Orientation of HZnI in 5 kV/cm

Treat HZnI as a rigid linear rotor with B = 1.913 GHz. A static field of 5 kV/cm acts on its dipole of 1.25 D (B3LYP/def2-TZVPPD). The coupling is 0.5034 GHz per D·kV/cm. In units of B, rounded, with constants dropped and nuclear spin ignored,

H = J² − 1.64 cos θ,

where θ is the angle between axis and field. The angular momentum J has projection M = 0 on the field. Bound the lowest energy E in this sector, and its ⟨cos θ⟩. All claims are about this model, not about experiment.

Bounds, including derived ones and the tabulated min U and max U, are rounded outwards (lower ones down, upper ones up). Slacks come from the printed numbers.

Put c = cos θ and write the state's θ dependence as f(c). Then H takes f to −(1 − c²)f″ + 2cf′ + (−1.64c)f. Dropping the derivatives gives E ≥ −1.64, from c = 1. The field-free state f = 1 has ⟨c⟩ = 0 and ⟨c²⟩ = 1/3, so E ≤ 0.0000.

For f = exp(∫W dc) the local energy is

U = −1.64c + 2cW − (1 − c²)(W′ + W²),

and Barta's inequalities put E between its least and greatest values on [−1, 1]. The least is concave in W, so finding a good polynomial W is a convex problem.

W = 0.63 gives U = −0.3969 − 0.38c + 0.3969c², with minimum −0.4879 at c = 0.48.

W = 0.722 − 0.109c gives U ≈ −0.41228 − 0.0386c + 0.1824c² − 0.1574c³ + 0.01188c⁴, with minima −0.4146 at c = 0.13 and −0.4140 at c = 1.

W = 0.7454 − 0.16c + 0.038c² gives U ≈ −0.395621 + 0.013328c − 0.006629c² − 0.074368c³ + 0.080806c⁴ − 0.01216c⁵ + 0.001444c⁶, with minima −0.39790 at c = −0.23 and −0.39783 at c = 0.78.

In the table, Ritz's upper bound uses a polynomial f of one degree more than W. Degree 25 gives E ≤ −0.39321047, which is 0.393 below the field-free state's energy. Slack is the distance from min U up to that bound, relative to 0.393. The moments are those of the dual optimum, an uncertified distribution on the lowest points of U.

degree of W | min U | slack | max U | Ritz | ⟨c⟩ | ⟨c²⟩ | time
0 | −0.488 | 24% | 0.38 | −0.377 | 0.483 | 0.233 | 30 ms
1 | −0.415 | 5.5% | −0.02 | −0.39306 | 0.444 | 0.372 | 50 ms
2 | −0.3979 | 1.2% | −0.24 | −0.39321007 | 0.434 | 0.394 | 60 ms
3 | −0.3945 | 0.33% | −0.337 | −0.39321047 | 0.430 | 0.399 | 90 ms
5 | −0.393282 | 0.018% | −0.3881 | −0.39321047 | 0.429 | 0.402 | 100 ms
7 | −0.3932142 | 0.00095% | −0.39286 | −0.39321047 | 0.428 | 0.402 | 200 ms

The state of degree 25 has ⟨c⟩ = 0.428 and ⟨c²⟩ = 0.402. Altogether −0.3932142 ≤ E ≤ −0.39321047, or about −0.7522 GHz for HZnI. Ritz's bound is at least as close as Barta's in every row. The constant W = 1.64/2 would make U flat, and the bound exact, if the cos²θ coupling were W² ≈ 0.672 in place of 0.

E is concave in the coupling x = 1.64 of cos θ, with slope −⟨cos θ⟩. Lower bounds on either side (each from its own W), with the Ritz bound at x (rounded up), therefore enclose the slope. W of degree 0 gives E ≥ −0.1 at x = 0.64 and E ≥ −1.03 at 2.64, so (−0.1 + 0.39)/1 ≤ ⟨cos θ⟩ ≤ (−0.39 + 1.03)/1, or 0.29 ≤ ⟨cos θ⟩ ≤ 0.64. W of degree 1 gives E ≥ −0.289 at x = 1.34 and E ≥ −0.555 at 1.94, so (−0.289 + 0.393)/0.3 ≤ ⟨cos θ⟩ ≤ (−0.393 + 0.555)/0.3, or 0.34 ≤ ⟨cos θ⟩ ≤ 0.54. W of degree 7 gives E ≥ −0.388939 at x = 1.63 and E ≥ −0.397506 at 1.65, so (−0.388939 + 0.39321)/0.01 ≤ ⟨cos θ⟩ ≤ (−0.39321 + 0.397506)/0.01, or 0.4271 ≤ ⟨cos θ⟩ ≤ 0.4296. The mean dipole of HZnI along the field is between 0.5338 and 0.5370 D.

Gaps and ratios use the printed bounds unless stated. Intermediate decimals and uncertified values are each rounded from full precision. The final lower bound is the table's at degree 7.